Weighted cluster bounds for the extended Hubbard model on the diamond chain at n = 8/9

Spin-½ electrons move on an infinite one-dimensional lattice with sites A, B and C in each cell. Each cell's bonds, with the far end's cell offset in brackets, are A–B, A–C, B–A(1), C–A(1). Coordination numbers are 4 for A, and 2 for B and C.

  H = Σ_bonds [−t T_ij + V n_i n_j] + Σ_sites U d_i,

with T_ij = Σ_σ (c†_iσ c_jσ + h.c.), n_i = n_i↑ + n_i↓ and d_i = n_i↑ n_i↓. Here t = 1, V = 1 and U = 6. There are n = 8/9 electrons per site, or 8/3 per cell, and e is the ground-state energy per site. How well do clusters of 2 to 8 sites bound e from below?

Bounds are rounded outwards (lower ones down, upper ones up), and levels are rounded down unless marked “about”. Unless stated otherwise, gaps and percentages come from the printed numbers.

Single bonds. Sharing each site's terms equally among its bonds writes H − μ Σ n_i, with μ = 1.4, as a sum of two-site operators h.
  4 per cell (1 = A, 2 = B): h = −T_12 + n_1 n_2 + 1.5 d_1 + 3 d_2 − 0.35 n_1 − 0.7 n_2. Its covalent and two ionic singlets form [[−0.05, −√2, −√2], [−√2, 0.8, 0], [−√2, 0, 1.6]]. With N = 0 to 4 electrons the lowest levels are 0, −0.525 − 0.025√1649 ≥ −1.5402, −1.5411, 2.675 − 0.025√2129 ≥ 1.5214 and 6.4.
A cell has ⟨Σ n_i⟩ = 8/3, so e ≥ [4 × (−1.5411) + 1.4 × 8/3]/3 ≥ −0.8104.

Upper bounds come from trial states. Uncorrelated sites, filled at random so as to minimize just the on-site terms, have energy 256/243. A Hartree–Fock state (local spins up to 0.42, a net spin of 0.22 per site) gives e ≤ 0.3257. Matrix-product states of bond dimension 16, 40 and 100 give e ≤ 0.2600, 0.2530 and 0.2524. A gap is the distance from a lower bound to 0.2524, relative to the energy 256/243 − 0.2524 ≈ 0.8011 gained over the uncorrelated sites.

Anderson's clusters. Averaging a ground state over the lattice's symmetries keeps its energy and gives equivalent terms equal means. The equivalent sites are B ~ C. So if a cluster operator h has the same total coefficient, for each type of term, as one cell of H − μ Σ n_i, then 3e − (8/3)μ = ⟨h⟩, which is at least the lowest level λ of h over all sectors of particle number and Sᶻ. Each bound has its own best μ, and a cluster's means refer to a mixture of the lowest states of h with the right density. The table gives the lower bound on e when each total is shared equally, and when the shares are optimized. Sites are named by position, so B1 is site B of cell 1.
row | sites | shape | bonds | largest sector | equal weights | optimized | gap | seconds
(a) | A0 B0 C0 | path | 2 | 9 | −0.2941 | −0.2941 | 68% | <0.1
(b) | A0 B0 A1 | path | 2 | 9 | −0.3717 | −0.3717 | 78% | <0.1
(c) | A0 B0 C0 A1 | 4-ring | 4 | 36 | 0.0533 | 0.0533 | 25% | <0.1
(d) | A0 B0 C0 A1 B1 | 4-ring, one dangling site | 5 | 100 | 0.0576 | 0.1023 | 19% | 0.2
(e) | A0 B0 C0 A1 B1 C1 | 4-ring, two dangling sites | 6 | 400 | 0.0670 | 0.1612 | 11% | 0.5
(f) | A0 B0 C0 A1 B1 C1 A2 | two 4-rings | 8 | 1225 | 0.0500 | 0.1791 | 9.1% | 2
(g) | A0 B0 C0 A1 B1 C1 A2 B2 | two 4-rings, one dangling site | 9 | 4900 | 0.0823 | 0.1881 | 8.0% | 8
With equal weights (f) loses to some smaller cluster. Optimized, (d) with 5 sites beats every equal-weight row.

Number the sites as listed, from 1. Row (d) has bonds 12 13 24 34 45. Its optimized weights, at μ = 4.22, round to
  h = −1.36(T_12 + T_13)/2 − 2.07(T_24 + T_34)/2 − 0.57 T_45 + 1.66 d_1 + 4.34 d_4 + 10.64(d_2 + d_3)/2 + 1.36 d_5 + 1.43(n_1 n_2 + n_1 n_3)/2 + 2.08(n_2 n_4 + n_3 n_4)/2 + 0.49 n_4 n_5 − 1.63 n_1 − 2.59 n_4 − 7.48(n_2 + n_3)/2 − 0.96 n_5.
With 0, 1, 2, … electrons the lowest levels are about 0.00, −4.96, −8.87, −10.27, −10.944, −10.951, −9.87, −8.09, −4.78, 0.89, 8.68. The proved minimum gives e ≥ [−10.9507 + 4.22 × 8/3]/3 ≥ 0.1008. A separate certificate, not shown, has less rounded coefficients, and its own minimum over all particle numbers gives 0.1023.

Row (e) has bonds 12 13 24 34 45 46. Its optimized weights, at μ = 3.97, round to
  h = −0.94(T_12 + T_13)/2 − 1.88(T_24 + T_34)/2 − 1.18(T_45 + T_46)/2 + 1.02 d_1 + 4.98 d_4 + 9.34(d_2 + d_3)/2 + 2.66(d_5 + d_6)/2 + 1.07(n_1 n_2 + n_1 n_3)/2 + 1.97(n_2 n_4 + n_3 n_4)/2 + 0.96(n_4 n_5 + n_4 n_6)/2 − 1.11 n_1 − 2.86 n_4 − 6.13(n_2 + n_3)/2 − 1.81(n_5 + n_6)/2.
The levels are about 0.00, −4.46, −7.66, −9.02, −9.68, −10.102, −10.104, −9.46, −8.38, −6.78, −3.70, 1.64, 10.18. The proved minimum gives e ≥ [−10.1042 + 3.97 × 8/3]/3 ≥ 0.1608. A separate certificate with less rounded coefficients gives 0.1612.

Row (g) has bonds 12 13 24 34 45 46 57 67 78. In its certificate, at μ = 3.79, h is the sum over rows of the coefficient times the average of the operators.
operators | equal share | mean at equal shares (uncertified) | optimized coefficient, rounded
T_ij, total −4:
  T_12, T_13 | 2/9 | 0.99 | −0.36
  T_24, T_34 | 2/9 | 0.54 | −1.28
  T_45, T_46 | 2/9 | 0.63 | −1.47
  T_57, T_67 | 2/9 | 0.87 | −0.74
  T_78 | 1/9 | 0.84 | −0.15
d_i on A, total 6:
  d_1 | 1/3 | 0.05 | 0.21
  d_4 | 1/3 | 0.02 | 4.65
  d_7 | 1/3 | 0.04 | 1.14
d_i on B and C, total 12:
  d_2, d_3 | 2/5 | 0.08 | 4.75
  d_5, d_6 | 2/5 | 0.10 | 7.09
  d_8 | 1/5 | 0.06 | 0.16
n_i n_j, total 4:
  n_1 n_2, n_1 n_3 | 2/9 | 0.77 | 0.35
  n_2 n_4, n_3 n_4 | 2/9 | 0.31 | 1.19
  n_4 n_5, n_4 n_6 | 2/9 | 0.30 | 1.55
  n_5 n_7, n_6 n_7 | 2/9 | 0.63 | 0.96
  n_7 n_8 | 1/9 | 0.65 | −0.05
n_i on A, total −3.79:
  n_1 | 1/3 | 0.86 | −0.31
  n_4 | 1/3 | 0.35 | −2.62
  n_7 | 1/3 | 0.70 | −0.86
n_i on B and C, total −7.58:
  n_2, n_3 | 2/5 | 1.00 | −2.95
  n_5, n_6 | 2/5 | 1.02 | −4.65
  n_8 | 1/5 | 1.03 | 0.02
The levels are about 0.00, −3.78, −6.33, −7.74, −9.01, −9.42, −9.545, −9.542, −9.44, −9.18, −8.80, −7.51, −5.94, −3.80, −1.29, 3.34, 11.26. The proved minimum gives e ≥ [−9.5446 + 3.79 × 8/3]/3 ≥ 0.1873. A separate certificate with less rounded coefficients gives 0.1881. Equal weights let ⟨n_1⟩ exceed ⟨n_4⟩ by 0.51, and the optimum brings both to about 0.61.

Reweighting (g) gains 0.1058, or 62% of its gap at equal weights. By the unrounded bounds of separate runs, reweighting only n_i gives 47% of that gain, only n_i n_j gives 43%, only T_ij gives 40% and only d_i gives 8%. Reweighting all but n_i gives 89%, all but n_i n_j gives 98%, all but T_ij gives 79% and all but d_i gives 65%.

The gap 0.0643 of (g) splits among the terms of H by the difference of their uncertified means:
term | coefficient per site | mean in the bound | in the best trial state | part of the gap
T_ij | −4/3 | 0.7474 | 0.6947 | 0.070
d_i on A | 2 | 0.0343 | 0.0327 | −0.003
d_i on B and C | 4 | 0.0907 | 0.0882 | −0.010
n_i n_j | 4/3 | 0.5650 | 0.5704 | 0.007

Result: 0.1881 ≤ e ≤ 0.2524, a gap of 8.0%. The lower bound comes from the separate certificate for row (g). The best mean-field energy found, 0.3257, is too high by 0.0733 to 0.1376.